Kerr modes with hopping on the complete bipartite graph of 2 + 3 sites

The a are boson annihilation operators, with no limit on the numbers n = a†a. Enclose the lowest eigenvalue E₀ of
  (a) H = 6a₁†a₁ + 6a₂†a₂ − 8a₃†a₃ − 8a₄†a₄ − 8a₅†a₅ + 2a₁†²a₁² + 2a₂†²a₂² + a₃†²a₃² + a₄†²a₄² + a₅†²a₅² − (3a₁ + 3a₂ + 3a₃ + 2a₄ + 2a₅ + a₃†a₁ + a₄†a₁ + a₅†a₁ + a₃†a₂ + a₄†a₂ + a₅†a₂ + h.c.)
  (b) H = 6a₁†a₁ + 6a₂†a₂ − 8a₃†a₃ − 8a₄†a₄ − 8a₅†a₅ + 2a₁†²a₁² + 2a₂†²a₂² + a₃†²a₃² + a₄†²a₄² + a₅†²a₅² − (8a₁ + 8a₂ + 2a₃ + 2a₄ + 2a₅ + 6a₃†a₁ + 6a₄†a₁ + 6a₅†a₁ + 6a₃†a₂ + 6a₄†a₂ + 6a₅†a₂ + h.c.)
  (c) H = 6a₁†a₁ + 6a₂†a₂ − 4a₃†a₃ − 4a₄†a₄ − 4a₅†a₅ + 2a₁†²a₁² + 2a₂†²a₂² + a₃†²a₃² + a₄†²a₄² + a₅†²a₅² − (12a₁ + 2a₂ + 6a₃ + 6a₄ + 6a₅ + 4a₃†a₁ + 4a₄†a₁ + 4a₅†a₁ + 4a₃†a₂ + 4a₄†a₂ + 4a₅†a₂ + h.c.)

Bounds are rounded outwards (lower ones down, upper ones up). Percentages come from the rounded numbers as printed.

(a) With |A|² = A†A, put each term that changes the n's into a square:
  (1/2)|2a₁ − a₃|² = 2a₁†a₁ + (1/2)a₃†a₃ − (a₃†a₁ + h.c.)
  (1/2)|2a₁ − a₄|² = 2a₁†a₁ + (1/2)a₄†a₄ − (a₄†a₁ + h.c.)
  (1/2)|2a₁ − a₅|² = 2a₁†a₁ + (1/2)a₅†a₅ − (a₅†a₁ + h.c.)
  (1/2)|2a₂ − a₃|² = 2a₂†a₂ + (1/2)a₃†a₃ − (a₃†a₂ + h.c.)
  (1/2)|2a₂ − a₄|² = 2a₂†a₂ + (1/2)a₄†a₄ − (a₄†a₂ + h.c.)
  (1/2)|2a₂ − a₅|² = 2a₂†a₂ + (1/2)a₅†a₅ − (a₅†a₂ + h.c.)
  3|−1 + a₁|² = 3 + 3a₁†a₁ − (3a₁ + h.c.)
  3|−1 + a₂|² = 3 + 3a₂†a₂ − (3a₂ + h.c.)
  (3/10)|−5 + 2a₃|² = 15/2 + (6/5)a₃†a₃ − (3a₃ + h.c.)
  |−2 + a₄|² = 4 + a₄†a₄ − (2a₄ + h.c.)
  |−2 + a₅|² = 4 + a₅†a₅ − (2a₅ + h.c.)
Since a†²a² = n(n − 1), what is left is −43/2 and a function of each whole number n:
  2n₁(n₁ − 1) − 3n₁ ≥ −3, at n₁ = 1
  2n₂(n₂ − 1) − 3n₂ ≥ −3, at n₂ = 1
  n₃(n₃ − 1) − (51/5)n₃ ≥ −156/5, at n₃ = 6
  n₄(n₄ − 1) − 10n₄ ≥ −30, at n₄ = 5
  n₅(n₅ − 1) − 10n₅ ≥ −30, at n₅ = 5
The squares are nonnegative, so adding all this gives E₀ ≥ −1187/10 = −118.7.

For an upper bound, take coherent states with α = (1, 1, 2.2, 2.2, 2.2), which replace each a and a† by its α. Then ⟨H⟩ = 6 + 6 − 8·4.84 − 8·4.84 − 8·4.84 + 2 + 2 + 23.4256 + 23.4256 + 23.4256 − 6 − 6 − 6·2.2 − 4·2.2 − 4·2.2 − 2·2.2 − 2·2.2 − 2·2.2 − 2·2.2 − 2·2.2 − 2·2.2 = −99.0832.

Hence −118.7 ≤ E₀ ≤ −99.0832, a gap of 20% of the trial energy's depth below the vacuum (at 0).

(b) Take
  (1/2)|4a₁ − 3a₃|² = 8a₁†a₁ + (9/2)a₃†a₃ − (6a₃†a₁ + h.c.)
  (1/2)|4a₁ − 3a₄|² = 8a₁†a₁ + (9/2)a₄†a₄ − (6a₄†a₁ + h.c.)
  (1/2)|4a₁ − 3a₅|² = 8a₁†a₁ + (9/2)a₅†a₅ − (6a₅†a₁ + h.c.)
  (1/2)|4a₂ − 3a₃|² = 8a₂†a₂ + (9/2)a₃†a₃ − (6a₃†a₂ + h.c.)
  (1/2)|4a₂ − 3a₄|² = 8a₂†a₂ + (9/2)a₄†a₄ − (6a₄†a₂ + h.c.)
  (1/2)|4a₂ − 3a₅|² = 8a₂†a₂ + (9/2)a₅†a₅ − (6a₅†a₂ + h.c.)
  (4/5)|−5 + 2a₁|² = 20 + (16/5)a₁†a₁ − (8a₁ + h.c.)
  (4/5)|−5 + 2a₂|² = 20 + (16/5)a₂†a₂ − (8a₂ + h.c.)
  (2/3)|−3 + a₃|² = 6 + (2/3)a₃†a₃ − (2a₃ + h.c.)
  (2/3)|−3 + a₄|² = 6 + (2/3)a₄†a₄ − (2a₄ + h.c.)
  (2/3)|−3 + a₅|² = 6 + (2/3)a₅†a₅ − (2a₅ + h.c.)
What is left is −58 and
  2n₁(n₁ − 1) − (106/5)n₁ ≥ −336/5, at n₁ = 6
  2n₂(n₂ − 1) − (106/5)n₂ ≥ −336/5, at n₂ = 6
  n₃(n₃ − 1) − (53/3)n₃ ≥ −87, at n₃ = 9
  n₄(n₄ − 1) − (53/3)n₄ ≥ −87, at n₄ = 9
  n₅(n₅ − 1) − (53/3)n₅ ≥ −87, at n₅ = 9
So E₀ ≥ −2267/5 = −453.4.

For an upper bound, take coherent states with α = (2.2, 2.2, 3, 3, 3). Then ⟨H⟩ = 6·4.84 + 6·4.84 − 8·9 − 8·9 − 8·9 + 2·23.4256 + 2·23.4256 + 81 + 81 + 81 − 16·2.2 − 16·2.2 − 4·3 − 4·3 − 4·3 − 12·6.6 − 12·6.6 − 12·6.6 − 12·6.6 − 12·6.6 − 12·6.6 = −402.8176.

Hence −453.4 ≤ E₀ ≤ −402.8176, a gap of 13% of the trial energy's depth below the vacuum (at 0).

(c) Take
  (1/3)|4a₁ − 3a₃|² = (16/3)a₁†a₁ + 3a₃†a₃ − (4a₃†a₁ + h.c.)
  (1/3)|4a₁ − 3a₄|² = (16/3)a₁†a₁ + 3a₄†a₄ − (4a₄†a₁ + h.c.)
  (1/3)|4a₁ − 3a₅|² = (16/3)a₁†a₁ + 3a₅†a₅ − (4a₅†a₁ + h.c.)
  (2/3)|3a₂ − 2a₃|² = 6a₂†a₂ + (8/3)a₃†a₃ − (4a₃†a₂ + h.c.)
  (1/3)|4a₂ − 3a₄|² = (16/3)a₂†a₂ + 3a₄†a₄ − (4a₄†a₂ + h.c.)
  (2/3)|3a₂ − 2a₅|² = 6a₂†a₂ + (8/3)a₅†a₅ − (4a₅†a₂ + h.c.)
  6|−2 + a₁|² = 24 + 6a₁†a₁ − (12a₁ + h.c.)
  |−2 + a₂|² = 4 + a₂†a₂ − (2a₂ + h.c.)
  (3/5)|−5 + 2a₃|² = 15 + (12/5)a₃†a₃ − (6a₃ + h.c.)
  2|−3 + a₄|² = 18 + 2a₄†a₄ − (6a₄ + h.c.)
  (3/5)|−5 + 2a₅|² = 15 + (12/5)a₅†a₅ − (6a₅ + h.c.)
What is left is −76 and
  2n₁(n₁ − 1) − 16n₁ ≥ −40, at n₁ = 4
  2n₂(n₂ − 1) − (37/3)n₂ ≥ −76/3, at n₂ = 4
  n₃(n₃ − 1) − (181/15)n₃ ≥ −637/15, at n₃ = 7
  n₄(n₄ − 1) − 12n₄ ≥ −42, at n₄ = 6
  n₅(n₅ − 1) − (181/15)n₅ ≥ −637/15, at n₅ = 7
So E₀ ≥ −4024/15 ≥ −268.2667.

For an upper bound, take coherent states with α = (2, 1.5, 2.5, 2.5, 2.5). Then ⟨H⟩ = 6·4 + 6·2.25 − 4·6.25 − 4·6.25 − 4·6.25 + 2·16 + 2·5.0625 + 39.0625 + 39.0625 + 39.0625 − 24·2 − 4·1.5 − 12·2.5 − 12·2.5 − 12·2.5 − 8·5 − 8·5 − 8·5 − 8·3.75 − 8·3.75 − 8·3.75 = −232.1875.

Hence −268.2667 ≤ E₀ ≤ −232.1875, a gap of 16% of the trial energy's depth below the vacuum (at 0).